From DQG towards DQG+T1+T2, one inequality at a time: nitroketene (C₂HNO₃), (8e, 6o)

The model geometry is planar Cs, with these bond lengths in Å: C1–O1 1.15; C1–C2 1.31; C2–N 1.43; N–O2 1.21; N–O3 1.21; C2–H 1.08. Angles: O1–C1–C2 180°, C1–C2–N 124°, O2–N–C2 116°, O3–N–C2 118°, H–C2–N 115°. Dihedral: C1–C2–N–O2 180°. H is the Coulomb Hamiltonian of 8 electrons in the 6 natural orbitals of a ¹A′ CASSCF/cc-pVDZ solution, with 18 inner orbitals (18 a′) kept full. This finite model is defined by its integrals in double precision, and its lower bounds say nothing about the continuum.

Orbitals (Cs labels; main atomic weights):
1 (a″): π(C1–O1); O1 2p 73%, C1 2p 25%
2 (a″): π(N–O); N 2p 57%, O3 2p 22%
3 (a″): mixed π; C2 2p 63%, C1 2p 20%
4 (a″): nonbonding π; O2 2p 52%, O3 2p 47%
5 (a″): π*(N–O); N 2p 39%, O2 2p 27%, O3 2p 25%
6 (a″): π*(C1–O1, C1–C2); C1 2p 49%, C2 2p 33%

The determinant Φ with occupations |222200⟩ lies at −355.2079 hartree. E is H's lowest singlet eigenvalue, in millihartree (mEh) from there, and −E will be called the correlation energy. Starting from the DQG lower bound, how much does each short violated inequality of type T1 or T2 buy?

Energy bounds are rounded outwards (lower ones down, upper ones up). The gaps and percentages that follow come from the printed numbers.

⟨H⟩ is linear in the one- and two-electron density matrices (the moments), so its minimum under conditions that every state obeys is a lower bound, here certified in interval arithmetic. The minimizing moments are called the optimum. With annihilators a, occupations n = a†a and their total N, ⟨B†B⟩ ≥ 0 for any linear combination B of monomials aa (D), a†a† (Q) or a†a (G). For aaa (T1) or a†aa (T2), the three-electron terms cancel in ⟨B†B + BB†⟩ ≥ 0. The moments are spin-invariant, and obey the sum rules ⟨X(N − 8)⟩ = ⟨XS_z⟩ = 0 for X = 1 or a†a.

Full CI (105 ¹A′ functions) gives a state Ψ with the leading weights |222200⟩ 0.921, |222020⟩ 0.048, |220202⟩ 0.017, |202220⟩ 0.0054, |022202⟩ 0.0019, |220211⟩ 0.0016 and occupations 1.995, 1.987, 1.958, 1.900, 0.115, 0.046. Ψ proves E ≤ −73.0382 and is numerically exact, so a lower bound's gap to that is its own slack. DQG gives E ≥ −74.845, a gap of 2.5% of the correlation energy, and DQG+T1+T2 gives E ≥ −73.0525 (0.020%, in 1.5 s). Each step below finds a few monomials that expose a violation in the last optimum, imposes the condition on all their combinations (a small block of its matrix), and minimizes again. Progress is given as a share of the way from DQG to DQG+T1+T2. Moments are uncertified, and those of the DQG optimum include the occupations 1.994, 1.986, 1.954, 1.900, 0.117, 0.050.

Step 1. The optimum violates T2 on orbitals 3 [mixed π], 5 [π*(N–O)] and 6 [π*(C1–O1, C1–C2)]. Take B₁ = a†₅↓a₆↑a₃↑ and B₂ = a†₃↓a₆↑a₃↑ (braces are anticommutators).
rounded mean of | Ψ | DQG
{B₁†, B₁} = n₃↑(1−n₅↓)n₆↑ + (1−n₃↑)n₅↓(1−n₆↑) = n₅↓ − n₃↑n₅↓ + n₃↑n₆↑ − n₅↓n₆↑ | 0.0026 | 0.0022
{B₂†, B₂} = n₃↑(1−n₃↓)n₆↑ + (1−n₃↑)n₃↓(1−n₆↑) | 0.0004 | 0.0001
{B₁†, B₂} = −[n₃↑n₆↑ − (1−n₃↑)(1−n₆↑)]a†₃↓a₅↓ = (1 − n₃↑ − n₆↑)a†₃↓a₅↓ | −0.0001 | −0.0023
In the last column the cross term's size exceeds the Cauchy–Schwarz limit √(0.0022×0.0001) = 0.0005. For B = B₁ + B₂, ⟨B†B + BB†⟩ = 0.0022 + 0.0001 − 2×0.0023 = −0.0023, against 0.0028 in Ψ. Then E ≥ −74.707, up by 0.138, and 7.7% of the way.

Step 2. The optimum violates T2 on orbitals 2 [π(N–O)], 3 [mixed π], 5 [π*(N–O)] and 6 [π*(C1–O1, C1–C2)]. Take B₁ = a†₅↓a₆↑a₂↑ and B₂ = a†₂↓a₃↑a₂↑.
rounded mean of | Ψ | after step 1
{B₁†, B₁} = n₂↑(1−n₅↓)n₆↑ + (1−n₂↑)n₅↓(1−n₆↑) = n₅↓ − n₂↑n₅↓ + n₂↑n₆↑ − n₅↓n₆↑ | 0.0247 | 0.0187
{B₂†, B₂} = n₂↑(1−n₂↓)n₃↑ + (1−n₂↑)n₂↓(1−n₃↑) | 0.0005 | 0.0005
{B₁†, B₂} = [n₂↑ + (1−n₂↑)]a†₂↓a†₆↑a₅↓a₃↑ = a†₂↓a†₆↑a₅↓a₃↑ | 0.0031 | 0.0047
In the last column the cross term's size exceeds the Cauchy–Schwarz limit √(0.0187×0.0005) = 0.0031. For B = B₁ − 3B₂, ⟨B†B + BB†⟩ = 0.0187 + 9×0.0005 − 6×0.0047 = −0.0050, against 0.0106 in Ψ. Then E ≥ −74.634, up by 0.073, and 12% of the way.

Step 3. The optimum violates T2 on orbitals 3 [mixed π], 5 [π*(N–O)] and 6 [π*(C1–O1, C1–C2)]. Take B₁ = a†₆↓a₆↑a₃↑ and B₂ = a†₃↓a₅↑a₃↑.
rounded mean of | Ψ | after step 2
{B₁†, B₁} = n₃↑n₆↑(1−n₆↓) + (1−n₃↑)(1−n₆↑)n₆↓ = n₆↓ + n₃↑n₆↑ − n₃↑n₆↓ − n₆↑n₆↓ | 0.00180 | 0.00165
{B₂†, B₂} = n₃↑(1−n₃↓)n₅↑ + (1−n₃↑)n₃↓(1−n₅↑) | 0.00074 | 0.00015
{B₁†, B₂} = [n₃↑ + (1−n₃↑)]a†₃↓a†₆↑a₆↓a₅↑ = a†₃↓a†₆↑a₆↓a₅↑ | −0.00005 | −0.00128
In the last column the cross term's size exceeds the Cauchy–Schwarz limit √(0.00165×0.00015) = 0.00050. For B = B₁ + B₂, ⟨B†B + BB†⟩ = 0.00165 + 0.00015 − 2×0.00128 = −0.00076, against 0.00244 in Ψ. Then E ≥ −74.607, up by 0.027, and 13% of the way.

Step 4. The optimum violates T1 on orbitals 1 [π(C1–O1)], 3 [mixed π], 5 [π*(N–O)] and 6 [π*(C1–O1, C1–C2)]. Take B₁ = a₃↑a₁↓a₁↑, B₂ = a₆↓a₆↑a₃↑ and B₃ = a₆↑a₅↓a₃↑.
rounded mean of | Ψ | after step 3
{B₁†, B₁} = n₁↑n₁↓n₃↑ + (1−n₁↑)(1−n₁↓)(1−n₃↑) = 1 − n₁↑ − n₁↓ − n₃↑ + n₁↑n₁↓ + n₁↑n₃↑ + n₁↓n₃↑ | 0.9761 | 0.9747
{B₂†, B₂} = n₃↑n₆↑n₆↓ + (1−n₃↑)(1−n₆↑)(1−n₆↓) | 0.0028 | 0.0028
{B₃†, B₃} = n₃↑n₅↓n₆↑ + (1−n₃↑)(1−n₅↓)(1−n₆↑) | 0.0020 | 0.0021
{B₁†, B₂} = [n₃↑ + (1−n₃↑)]a†₁↑a†₁↓a₆↓a₆↑ = a†₁↑a†₁↓a₆↓a₆↑ | −0.0437 | −0.0454
{B₁†, B₃} = [n₃↑ + (1−n₃↑)]a†₁↑a†₁↓a₆↑a₅↓ = a†₁↑a†₁↓a₆↑a₅↓ | 0.0165 | 0.0192
{B₂†, B₃} = −[n₃↑n₆↑ − (1−n₃↑)(1−n₆↑)]a†₆↓a₅↓ = (1 − n₃↑ − n₆↑)a†₆↓a₅↓ | −0.0001 | 0.0011
For B = B₁ + 12B₂ − 9B₃, the last column gives ⟨B†B + BB†⟩ = 0.9747 + 144×0.0028 + 81×0.0021 − 24×0.0454 − 18×0.0192 − 216×0.0011 = −0.1248, against 0.2171 in Ψ. Then E ≥ −74.564, up by 0.043, and 16% of the way.

Step 5. The optimum violates T2 on orbitals 3 [mixed π], 5 [π*(N–O)] and 6 [π*(C1–O1, C1–C2)]. Take B₁ = a†₃↓a₆↑a₅↑, B₂ = a†₅↓a₆↑a₃↑ and B₃ = a†₆↓a₆↑a₅↑.
rounded mean of | Ψ | after step 4
{B₁†, B₁} = (1−n₃↓)n₅↑n₆↑ + n₃↓(1−n₅↑)(1−n₆↑) = n₃↓ − n₃↓n₅↑ − n₃↓n₆↑ + n₅↑n₆↑ | 0.9220 | 0.9315
{B₂†, B₂} = n₃↑(1−n₅↓)n₆↑ + (1−n₃↑)n₅↓(1−n₆↑) | 0.0026 | 0.0022
{B₃†, B₃} = n₅↑n₆↑(1−n₆↓) + (1−n₅↑)(1−n₆↑)n₆↓ | 0.0006 | 0.0008
{B₁†, B₂} = −[n₆↑ + (1−n₆↑)]a†₅↑a†₅↓a₃↓a₃↑ = −a†₅↑a†₅↓a₃↓a₃↑ | 0.0194 | 0.0393
{B₁†, B₃} = −[n₅↑n₆↑ − (1−n₅↑)(1−n₆↑)]a†₆↓a₃↓ = (1 − n₅↑ − n₆↑)a†₆↓a₃↓ | 0.0009 | 0.0028
{B₂†, B₃} = −[n₆↑ + (1−n₆↑)]a†₃↑a†₆↓a₅↓a₅↑ = −a†₃↑a†₆↓a₅↓a₅↑ | 0.0000 | −0.0015
For B = B₁ − 14B₂ − 13B₃, the last column gives ⟨B†B + BB†⟩ = 0.9315 + 196×0.0022 + 169×0.0008 − 28×0.0393 − 26×0.0028 − 364×0.0015 = −0.2213, against 0.9664 in Ψ. Then E ≥ −74.542, up by 0.022, and 17% of the way.

Step 6. The optimum violates T1 on orbitals 2 [π(N–O)], 3 [mixed π], 4 [nonbonding π] and 5 [π*(N–O)]. Take B₁ = a₄↑a₂↓a₂↑, B₂ = a₄↑a₃↓a₃↑ and B₃ = a₅↓a₅↑a₄↑.
rounded mean of | Ψ | after step 5
{B₁†, B₁} = n₂↑n₂↓n₄↑ + (1−n₂↑)(1−n₂↓)(1−n₄↑) = 1 − n₂↑ − n₂↓ − n₄↑ + n₂↑n₂↓ + n₂↑n₄↑ + n₂↓n₄↑ | 0.9426 | 0.9424
{B₂†, B₂} = n₃↑n₃↓n₄↑ + (1−n₃↑)(1−n₃↓)(1−n₄↑) | 0.9303 | 0.9378
{B₃†, B₃} = n₄↑n₅↑n₅↓ + (1−n₄↑)(1−n₅↑)(1−n₅↓) | 0.0063 | 0.0065
{B₁†, B₂} = [n₄↑ + (1−n₄↑)]a†₂↑a†₂↓a₃↓a₃↑ = a†₂↑a†₂↓a₃↓a₃↑ | 0.0014 | 0.0033
{B₁†, B₃} = [n₄↑ + (1−n₄↑)]a†₂↑a†₂↓a₅↓a₅↑ = a†₂↑a†₂↓a₅↓a₅↑ | −0.0719 | −0.0717
{B₂†, B₃} = [n₄↑ + (1−n₄↑)]a†₃↑a†₃↓a₅↓a₅↑ = a†₃↑a†₃↓a₅↓a₅↑ | −0.0194 | −0.0389
For B = 2B₁ + B₂ + 23B₃, the last column gives ⟨B†B + BB†⟩ = 4×0.9424 + 0.9378 + 529×0.0065 + 4×0.0033 − 92×0.0717 − 46×0.0389 = −0.2267, against 0.5318 in Ψ. Then E ≥ −74.531, up by 0.011, and 18% of the way.

Step 7. The optimum violates T2 on orbitals 2 [π(N–O)], 3 [mixed π], 5 [π*(N–O)] and 6 [π*(C1–O1, C1–C2)]. Take B₁ = a†₂↓a₅↑a₃↑, B₂ = a†₅↓a₆↑a₅↑ and B₃ = a†₆↓a₆↑a₅↑.
rounded mean of | Ψ | after step 6
{B₁†, B₁} = (1−n₂↓)n₃↑n₅↑ + n₂↓(1−n₃↑)(1−n₅↑) = n₂↓ − n₂↓n₃↑ − n₂↓n₅↑ + n₃↑n₅↑ | 0.02365 | 0.01878
{B₂†, B₂} = n₅↑(1−n₅↓)n₆↑ + (1−n₅↑)n₅↓(1−n₆↑) | 0.00062 | 0.00111
{B₃†, B₃} = n₅↑n₆↑(1−n₆↓) + (1−n₅↑)(1−n₆↑)n₆↓ | 0.00056 | 0.00091
{B₁†, B₂} = −[n₅↑ + (1−n₅↑)]a†₃↑a†₅↓a₆↑a₂↓ = −a†₃↑a†₅↓a₆↑a₂↓ | −0.00307 | −0.00427
{B₁†, B₃} = −[n₅↑ + (1−n₅↑)]a†₃↑a†₆↓a₆↑a₂↓ = −a†₃↑a†₆↓a₆↑a₂↓ | 0.00067 | 0.00097
{B₂†, B₃} = −[n₅↑n₆↑ − (1−n₅↑)(1−n₆↑)]a†₆↓a₅↓ = (1 − n₅↑ − n₆↑)a†₆↓a₅↓ | 0.00004 | 0.00073
For B = B₁ + 3B₂ − 2B₃, the last column gives ⟨B†B + BB†⟩ = 0.01878 + 9×0.00111 + 4×0.00091 − 6×0.00427 − 4×0.00097 − 12×0.00073 = −0.00585, against 0.00989 in Ψ. Then E ≥ −74.518, up by 0.013, and 18% of the way.

Step 8. The optimum violates T2 on orbitals 2 [π(N–O)], 3 [mixed π], 5 [π*(N–O)] and 6 [π*(C1–O1, C1–C2)]. Take B₁ = a†₅↓a₆↑a₃↑, B₂ = a†₂↓a₆↑a₃↑ and B₃ = a†₃↓a₆↑a₃↑.
rounded mean of | Ψ | after step 7
{B₁†, B₁} = n₃↑(1−n₅↓)n₆↑ + (1−n₃↑)n₅↓(1−n₆↑) = n₅↓ − n₃↑n₅↓ + n₃↑n₆↑ − n₅↓n₆↑ | 0.00258 | 0.00237
{B₂†, B₂} = (1−n₂↓)n₃↑n₆↑ + n₂↓(1−n₃↑)(1−n₆↑) | 0.00161 | 0.00217
{B₃†, B₃} = n₃↑(1−n₃↓)n₆↑ + (1−n₃↑)n₃↓(1−n₆↑) | 0.00044 | 0.00054
{B₁†, B₂} = −[n₃↑n₆↑ − (1−n₃↑)(1−n₆↑)]a†₂↓a₅↓ = (1 − n₃↑ − n₆↑)a†₂↓a₅↓ | −0.00008 | −0.00031
{B₁†, B₃} = −[n₃↑n₆↑ − (1−n₃↑)(1−n₆↑)]a†₃↓a₅↓ = (1 − n₃↑ − n₆↑)a†₃↓a₅↓ | −0.00010 | −0.00114
{B₂†, B₃} = −[n₃↑n₆↑ − (1−n₃↑)(1−n₆↑)]a†₃↓a₂↓ = (1 − n₃↑ − n₆↑)a†₃↓a₂↓ | −0.00039 | −0.00102
For B = B₁ + B₂ + 2B₃, the last column gives ⟨B†B + BB†⟩ = 0.00237 + 0.00217 + 4×0.00054 − 2×0.00031 − 4×0.00114 − 4×0.00102 = −0.00256, against 0.00383 in Ψ. Then E ≥ −74.467, up by 0.051, and 21% of the way.

Some later steps, taken in the same way:
step | type | the block's lowest eigenvalue | E ≥ | of the way | gap over −E
10 | T2 | −0.00019 | −74.449 | 22% | 1.9%
15 | T2 | −0.00010 | −74.411 | 24% | 1.9%
20 | T2 | −0.00019 | −74.366 | 27% | 1.8%
30 | T2 | −0.00017 | −74.283 | 31% | 1.7%
40 | T1 | −0.000062 | −74.251 | 33% | 1.7%

At step 10, withdrawing the block of step 1, 2, 3, 4, 5, 6, 7 or 8 would cost under 0.001, 0.059, 0.012, 0.048, 0.021, 0.008, 0.010 or 0.054 mEh. After step 40, the whole matrices still have an eigenvalue of −0.0020 in T1 and −0.0043 in T2.